Density-matrix bounds for borylethylene (H₂BCHCH₂) as the B–C2 bond stretches, (6e, 7o)

The model geometry is planar Cs, with these bond lengths in Å: C1–C2 1.35; B–C2 1.54; C1–H1 1.09; C1–H2 1.09; C2–H3 1.09; B–H4 1.21; B–H5 1.21. Angles: B–C2–C1 121°, H3–C2–C1 118°, H1–C1–C2 121°, H2–C1–C2 123°, H4–B–C2 119°, H5–B–C2 122°. Dihedrals: B–C2–C1–H1 0°, H4–B–C2–C1 0°. From there B–C2 is set to r = 1.3, 1.54, 1.8, 2.2, 2.6, 3.1 and 3.8 Å, the pieces moving rigidly. At each point H is the Coulomb Hamiltonian of 6 electrons in the 7 natural orbitals of a ¹A′ CASSCF/def2-SVP solution, with 8 inner orbitals (8 a′) kept full. This finite model is defined by its integrals in double precision, and its lower bounds say nothing about the continuum.

Orbitals at 1.54 Å (Cs labels; main atomic weights; outer means beyond the valence shells):
1 (a′): σ(C1–C2, B–C2); C2 2s 29%, C2 2p 21%, B 2p 20%
2 (a′): σ(C1–C2, B–C2); C2 2p 54%, C1 2p 21%
3 (a″): π(C1–C2); C2 2p 49%, C1 2p 44%
4 (a″): π*(C1–C2); C1 2p 55%, C2 2p 39%
5 (a′): σ*(C1–C2); C2 2s 32%, C1 2p 21%, C1 2s 18%
6 (a′): σ*(B–C2); C2 2p 34%, B 2p 25%, B 2s 21%
7 (a″): partly outer

E(r) is H's lowest singlet eigenvalue, in millihartree (mEh) from −103.213 hartree. The correlation energy will mean its depth below the restricted Hartree–Fock solution of H that is reached from Φ, the closed-shell determinant of these orbitals with most weight in that state. How do the lower bounds hold up along this path, and do MP2 or coupled cluster fall below them?

Energy bounds are rounded outwards (lower ones down, upper ones up), and MP2, CCSD and CCSD(T) energies towards E. The bounds' gaps, and the percentages that follow, come from the printed numbers.

⟨H⟩ is linear in the one- and two-electron density matrices (the moments), so its minimum under conditions that every state obeys is a lower bound, here certified in interval arithmetic. The minimizing moments are called the optimum. With annihilators a, occupations n = a†a and their total N, ⟨B†B⟩ ≥ 0 for any linear combination B of monomials aa (D), a†a† (Q) or a†a (G). For aaa (T1) or a†aa (T2), the three-electron terms cancel in ⟨B†B + BB†⟩ ≥ 0. The moments are spin-invariant, and obey the sum rules ⟨X(N − 6)⟩ = ⟨XS_z⟩ = 0 for X = 1 or a†a.

Full CI gives the trial state Ψ (¹A′), which is numerically exact, so the gaps below are the lower bounds' own slack.
r | natural occupations | weight of Φ | correlation energy | E ≤
1.3 Å | 1.99 1.98 1.92 0.07 0.02 0.01 0.01 | 0.95 | 74.8 | −23.408
1.54 Å | 1.98 1.98 1.92 0.08 0.02 0.01 0.01 | 0.94 | 79.1 | −79.797
1.8 Å | 1.98 1.97 1.92 0.08 0.03 0.02 0.01 | 0.94 | 84.9 | −63.761
2.2 Å | 1.98 1.93 1.92 0.08 0.07 0.02 0.01 | 0.92 | 96.6 | −5.696
2.6 Å | 1.98 1.91 1.84 0.16 0.08 0.02 0.00 | 0.87 | 114 | 44.658
3.1 Å | 1.98 1.91 1.62 0.38 0.09 0.02 0.00 | 0.77 | 147 | 81.766
3.8 Å | 1.98 1.90 1.29 0.71 0.09 0.02 0.00 | 0.61 | 201 | 98.949

Lower bounds, with each gap as a share of the correlation energy:
r | DQ | DQG | DQG+T1 | DQG+T1+T2
1.3 Å | −239 (288%) | −31.05 (10%) | −25.95 (3.4%) | −23.594 (0.25%)
1.54 Å | −314 (296%) | −88.00 (10%) | −82.52 (3.4%) | −80.018 (0.28%)
1.8 Å | −322 (304%) | −72.38 (10%) | −66.61 (3.4%) | −64.034 (0.32%)
2.2 Å | −296 (301%) | −15.37 (10%) | −9.00 (3.4%) | −6.059 (0.38%)
2.6 Å | −266 (273%) | 33.78 (9.5%) | 40.67 (3.5%) | 44.225 (0.38%)
3.1 Å | −244 (222%) | 70.53 (7.6%) | 77.19 (3.1%) | 81.317 (0.31%)
3.8 Å | −242 (170%) | 88.24 (5.3%) | 94.64 (2.1%) | 98.572 (0.19%)
mean seconds | 0.05 | 0.08 | 0.2 | 1.3

Next is the DQG optimum, uncertified. An eigenvalue is the least value of a condition's mean square over B with coefficients of norm 1 (– if above −10⁻⁵).
r | DQG gap | largest difference from Ψ's occupations | T1 eigenvalue | T2 eigenvalue | gap closed by T1
1.3 Å | 7.642 | 0.0082 | −0.0044 | −0.0065 | 67%
1.54 Å | 8.203 | 0.010 | −0.0050 | −0.0073 | 67%
1.8 Å | 8.619 | 0.011 | −0.0052 | −0.0082 | 67%
2.2 Å | 9.674 | 0.012 | −0.0069 | −0.011 | 66%
2.6 Å | 10.878 | 0.015 | −0.010 | −0.017 | 63%
3.1 Å | 11.236 | 0.019 | −0.012 | −0.020 | 59%
3.8 Å | 10.709 | 0.020 | −0.016 | −0.025 | 60%

At 1.54 Å, Ψ has the leading weights |2220000⟩ 0.943, |2202000⟩ 0.031, |2111100⟩ 0.0045 (digits are occupations of that point's natural orbitals, in order). The DQG optimum violates T1, for example on orbitals 3 [π(C1–C2)], 4 [π*(C1–C2)] and 7 [partly outer]. Take B₁ = a₇↓a₇↑a₄↑ and B₂ = a₄↑a₃↓a₃↑ (braces are anticommutators).
rounded mean of | Ψ | DQG
{B₁†, B₁} = n₄↑n₇↑n₇↓ + (1−n₄↑)(1−n₇↑)(1−n₇↓) = 1 − n₄↑ − n₇↑ − n₇↓ + n₄↑n₇↑ + n₄↑n₇↓ + n₇↑n₇↓ | 0.9562 | 0.9545
{B₂†, B₂} = n₃↑n₃↓n₄↑ + (1−n₃↑)(1−n₃↓)(1−n₄↑) | 0.0026 | −0.0002
{B₁†, B₂} = [n₄↑ + (1−n₄↑)]a†₇↑a†₇↓a₃↓a₃↑ = a†₇↑a†₇↓a₃↓a₃↑ | −0.0366 | −0.0452
The last column's −0.0002 for B₂ is already impossible, and the cross term makes it worse. For B = B₁ + 13B₂, ⟨B†B + BB†⟩ = 0.9545 − 169×0.0002 − 26×0.0452 = −0.2545, against 0.4440 in Ψ. Alone, this 2×2 block gives E ≥ −87.89, closing 1.3% of the gap.

That optimum also violates T2, for example on orbitals 1 [σ(C1–C2, B–C2)], 3 [π(C1–C2)] and 7 [partly outer]. Take B₁ = a†₁↓a₃↑a₁↑ and B₂ = a†₇↓a₇↑a₃↑.
rounded mean of | Ψ | DQG
{B₁†, B₁} = n₁↑(1−n₁↓)n₃↑ + (1−n₁↑)n₁↓(1−n₃↑) = n₁↓ − n₁↑n₁↓ + n₁↑n₃↑ − n₁↓n₃↑ | 0.0029 | 0.0000
{B₂†, B₂} = n₃↑n₇↑(1−n₇↓) + (1−n₃↑)(1−n₇↑)n₇↓ | 0.0007 | −0.0004
{B₁†, B₂} = −[n₃↑ + (1−n₃↑)]a†₁↑a†₇↓a₇↑a₁↓ = −a†₁↑a†₇↓a₇↑a₁↓ | −0.0003 | −0.0012
The last column's −0.0004 for B₂ is already impossible, and the cross term makes it worse. For B = B₁ + B₂, ⟨B†B + BB†⟩ = 0.0000 − 0.0004 − 2×0.0012 = −0.0028, against 0.0030 in Ψ. Alone, this 2×2 block gives E ≥ −87.89, closing 1.3% of the gap.

At 3.1 Å, where the DQG gap is largest in mEh, Ψ has the leading weights |2220000⟩ 0.767, |2202000⟩ 0.172, |2020200⟩ 0.027. The DQG optimum violates T2, for example on orbitals 2 [π(C1–C2)], 3 [σ(B–C2)], 4 [σ*(B–C2)] and 5 [π*(C1–C2)]. Take B₁ = a†₂↓a₅↑a₃↑ and B₂ = a†₃↓a₄↑a₃↑.
rounded mean of | Ψ | DQG
{B₁†, B₁} = (1−n₂↓)n₃↑n₅↑ + n₂↓(1−n₃↑)(1−n₅↑) = n₂↓ − n₂↓n₃↑ − n₂↓n₅↑ + n₃↑n₅↑ | 0.201 | 0.197
{B₂†, B₂} = n₃↑(1−n₃↓)n₄↑ + (1−n₃↑)n₃↓(1−n₄↑) | 0.007 | 0.003
{B₁†, B₂} = −[n₃↑ + (1−n₃↑)]a†₃↓a†₅↑a₄↑a₂↓ = −a†₃↓a†₅↑a₄↑a₂↓ | −0.034 | −0.045
In the last column the cross term's size exceeds the Cauchy–Schwarz limit √(0.197×0.003) = 0.024. For B = B₁ + 3B₂, ⟨B†B + BB†⟩ = 0.197 + 9×0.003 − 6×0.045 = −0.046, against 0.060 in Ψ. Alone, this 2×2 block gives E ≥ 71.32, closing 7.0% of the gap.

That optimum also violates T1, for example on orbitals 2 [π(C1–C2)], 3 [σ(B–C2)], 4 [σ*(B–C2)] and 5 [π*(C1–C2)]. Take B₁ = a₄↓a₄↑a₂↑ and B₂ = a₅↓a₄↑a₃↑.
rounded mean of | Ψ | DQG
{B₁†, B₁} = n₂↑n₄↑n₄↓ + (1−n₂↑)(1−n₄↑)(1−n₄↓) = 1 − n₂↑ − n₄↑ − n₄↓ + n₂↑n₄↑ + n₂↑n₄↓ + n₄↑n₄↓ | 0.205 | 0.206
{B₂†, B₂} = n₃↑n₄↑n₅↓ + (1−n₃↑)(1−n₄↑)(1−n₅↓) | 0.008 | 0.003
{B₁†, B₂} = [n₄↑ + (1−n₄↑)]a†₂↑a†₄↓a₅↓a₃↑ = a†₂↑a†₄↓a₅↓a₃↑ | 0.034 | 0.045
In the last column the cross term's size exceeds the Cauchy–Schwarz limit √(0.206×0.003) = 0.025. For B = B₁ − 4B₂, ⟨B†B + BB†⟩ = 0.206 + 16×0.003 − 8×0.045 = −0.106, against 0.061 in Ψ. Alone, this 2×2 block gives E ≥ 71.17, closing 5.7% of the gap.

At 3.8 Å, Ψ has the leading weights |2220000⟩ 0.607, |2202000⟩ 0.328, |2020200⟩ 0.022. The DQG optimum violates T1, for example on orbitals 2 [π(C1–C2)], 3 [σ(B–C2)], 4 [σ*(B–C2)] and 5 [π*(C1–C2)]. Take B₁ = a₄↓a₄↑a₂↑ and B₂ = a₅↓a₄↑a₃↑.
rounded mean of | Ψ | DQG
{B₁†, B₁} = n₂↑n₄↑n₄↓ + (1−n₂↑)(1−n₄↑)(1−n₄↓) = 1 − n₂↑ − n₄↑ − n₄↓ + n₂↑n₄↑ + n₂↑n₄↓ + n₄↑n₄↓ | 0.357 | 0.357
{B₂†, B₂} = n₃↑n₄↑n₅↓ + (1−n₃↑)(1−n₄↑)(1−n₅↓) | 0.010 | 0.004
{B₁†, B₂} = [n₄↑ + (1−n₄↑)]a†₂↑a†₄↓a₅↓a₃↑ = a†₂↑a†₄↓a₅↓a₃↑ | 0.049 | 0.065
In the last column the cross term's size exceeds the Cauchy–Schwarz limit √(0.357×0.004) = 0.038. For B = B₁ − 4B₂, ⟨B†B + BB†⟩ = 0.357 + 16×0.004 − 8×0.065 = −0.099, against 0.125 in Ψ. Alone, this 2×2 block, the better of two tried, gives E ≥ 88.90, closing 6.2% of the gap.

MP2, CCSD (iterated from the CISD amplitudes) and CCSD(T) are floating-point values for the same H, on the restricted Hartree–Fock solution that Φ relaxes to. A value below a lower bound is marked with the first rung that shows it. Unmarked values lie above E.
r | HOMO–LUMO gap (hartree) | MP2 | CCSD | CCSD(T)
1.3 Å | 0.56 | −7.8 | −22.31 | −23.07
1.54 Å | 0.56 | −62.8 | −78.64 | −79.46
1.8 Å | 0.58 | −44.7 | −62.56 | −63.42
2.2 Å | 0.62 | 18.2 | −4.50 | −5.34
2.6 Å | 0.51 | 77.2 | 45.79 | 45.00
3.1 Å | 0.35 | 131.5 | 82.79 | 81.796
3.8 Å | 0.23 | 168.7 | 99.72 | 97.55 < DQG+T1+T2
CCSD(T) is below this H's exact energy at 3.8 Å, by at least 98.572 − 97.55 = 1.022 mEh (0.51% of the correlation energy).

One point's lower bound and another's upper bound enclose E(3.8 Å) − E(1.54 Å), which the trial energies put at 178.746.
conditions | at least | at most | width over that
DQG | 88.24 − (−79.797) = 168.037 | 98.949 − (−88.00) = 186.949 | 11%
DQG+T1 | 94.64 − (−79.797) = 174.437 | 98.949 − (−82.52) = 181.469 | 3.9%
DQG+T1+T2 | 98.572 − (−79.797) = 178.369 | 98.949 − (−80.018) = 178.967 | 0.33%
DQG proves that 1.54 Å is the lowest of these points in this orbital space, whereas DQ cannot rule out 1.3 Å, 1.8 Å, 2.2 Å, 2.6 Å, 3.1 Å or 3.8 Å.